Stark shift of 2,4-dimethylthiophene at 3 kV/cm

Treat 2,4-dimethylthiophene (SMILES Cc1csc(C)c1) as a rigid rotor with principal axes a, b and c, ignoring nuclear spin. Its calculated dipole (B3LYP/def2-SVPD) is 0.26 D along the a axis and 0.88 D along the b axis. With no angular momentum about the field, a state is a function of the field's direction n = (x, y, z) in the frame (a, b, c). In GHz, with its rounded rotational constants, a coupling of 0.5034 per D·kV/cm and L = −i n×∇ on the unit sphere,

H = 4.09 L_x² + 1.78 L_y² + 1.26 L_z² − 0.39x − 1.33y.

Bound its lowest eigenvalue E, and how well 3 kV/cm orients the dipole. All claims are about this model, not about experiment.

Bounds, including derived ones and any figure marked "at least", are rounded outwards (lower ones down, upper ones up), and the field term's minimum is rounded down. Gaps and percentages come from the printed bounds.

The field term alone gives E ≥ −1.38601. To use the kinetic energy, take Barta's bound E ≥ min Hψ/ψ with ψ = exp(k·n). The linear part of this local energy is (3.04k_x − 0.39)x + (5.35k_y − 1.33)y, when k_z = 0, and the rest is −4.09(n×k)_x² − 1.78(n×k)_y² − 1.26(n×k)_z². Cancelling the linear part, with k ≈ (0.128, 0.249, 0), proves E ≥ −0.283. The better choice k = (0.1, 0.22, 0) has

Hψ/ψ ≈ −0.086x − 0.153y − 0.061x² + 0.0554xy − 0.0126y² − 0.2158z².

Add 0.216(x² + y² + z² − 1), which is zero, and complete the squares:

0.155(x + 0.1788y − 0.2774)² + 0.1984(y − 0.3468)² + 0.000244z² − 0.2518.

Done in exact fractions, this gives E ≥ −0.252.

From above, k = (0.124, 0.244, 0) has |⟨n⟩| = coth 2|k| − 1/(2|k|) = 0.1789230, with |k| = 0.2737006, and energy (0.1789230/0.2737006)(1.52·0.124² + 2.675·0.244² − 0.39·0.124 − 1.33·0.244). Hence E ≤ −0.12436.

For a convergent ladder, keep the spherical harmonics up to J, and within the rest replace the field term by its minimum, about −1.38601. That lowers H and leaves only shell J + 1 coupled; higher shells lie above 1.26(J + 2)(J + 3) − 1.38601. At J = 0 the coupled levels solve E = −0.39²/[3(1.654 − E)] − 1.33²/[3(3.964 − E)], the rest of shell 1 lies at 4.484, and the bound is the least of all these.

J | lower | Ritz (upper) | gap/|E| | time
0 | −0.18 | 0 | 144% | 5 ms
1 | −0.1248 | −0.1237 | 0.88% | 4 ms
2 | −0.1246472 | −0.1246455 | 0.0014% | 5 ms
3 | −0.12464704 | −0.12464702 | 1.6×10⁻⁵% | 6 ms

So the exponentials miss E by 102% from below and 0.23% from above, and the ladder passes them at J = 0 and J = 2. Second-order perturbation theory, −(0.39²/3.04 + 1.33²/5.35)/3 = −0.12689, is too low by at least 0.0022. Harmonic libration about the field, with quanta 1.869 and 3.291, gives half their sum less 1.38601, or 1.194, too high by at least 1.3. Taken alone, the dipole along a gives [−0.016612, −0.016611] and the dipole along b gives [−0.10868, −0.10867]; their sum is too low by at least 0.00063.

E is concave in the field, and its slope against the relative field is −√(0.39² + 1.33²)⟨cos⟩, for the angle between dipole and field. At 2.97 and 3.03 kV/cm it is at least −0.122209 and −0.127109, against at most −0.124647 midway. So (−0.122209 + 0.124647)/0.01 ≤ √(0.39² + 1.33²)⟨cos⟩ ≤ (−0.124647 + 0.127109)/0.01, and for 2,4-dimethylthiophene ⟨cos⟩ lies in [0.1759, 0.1777]. The last Ritz state has ⟨n⟩ = (0.082, 0.16, 0), uncertified, for a dipole along (0.281, 0.96, 0). The next eigenvalue of this H, 3.04 above E without a field, lies in [3.003978, 3.003979] by the last row's matrices, which is 3.12862 to 3.12863 above it.

Gaps and ratios use the printed bounds unless stated. Intermediate decimals and uncertified values are each rounded from full precision. The comparisons with E use the table's best bounds, which are tighter than the worked exponentials'.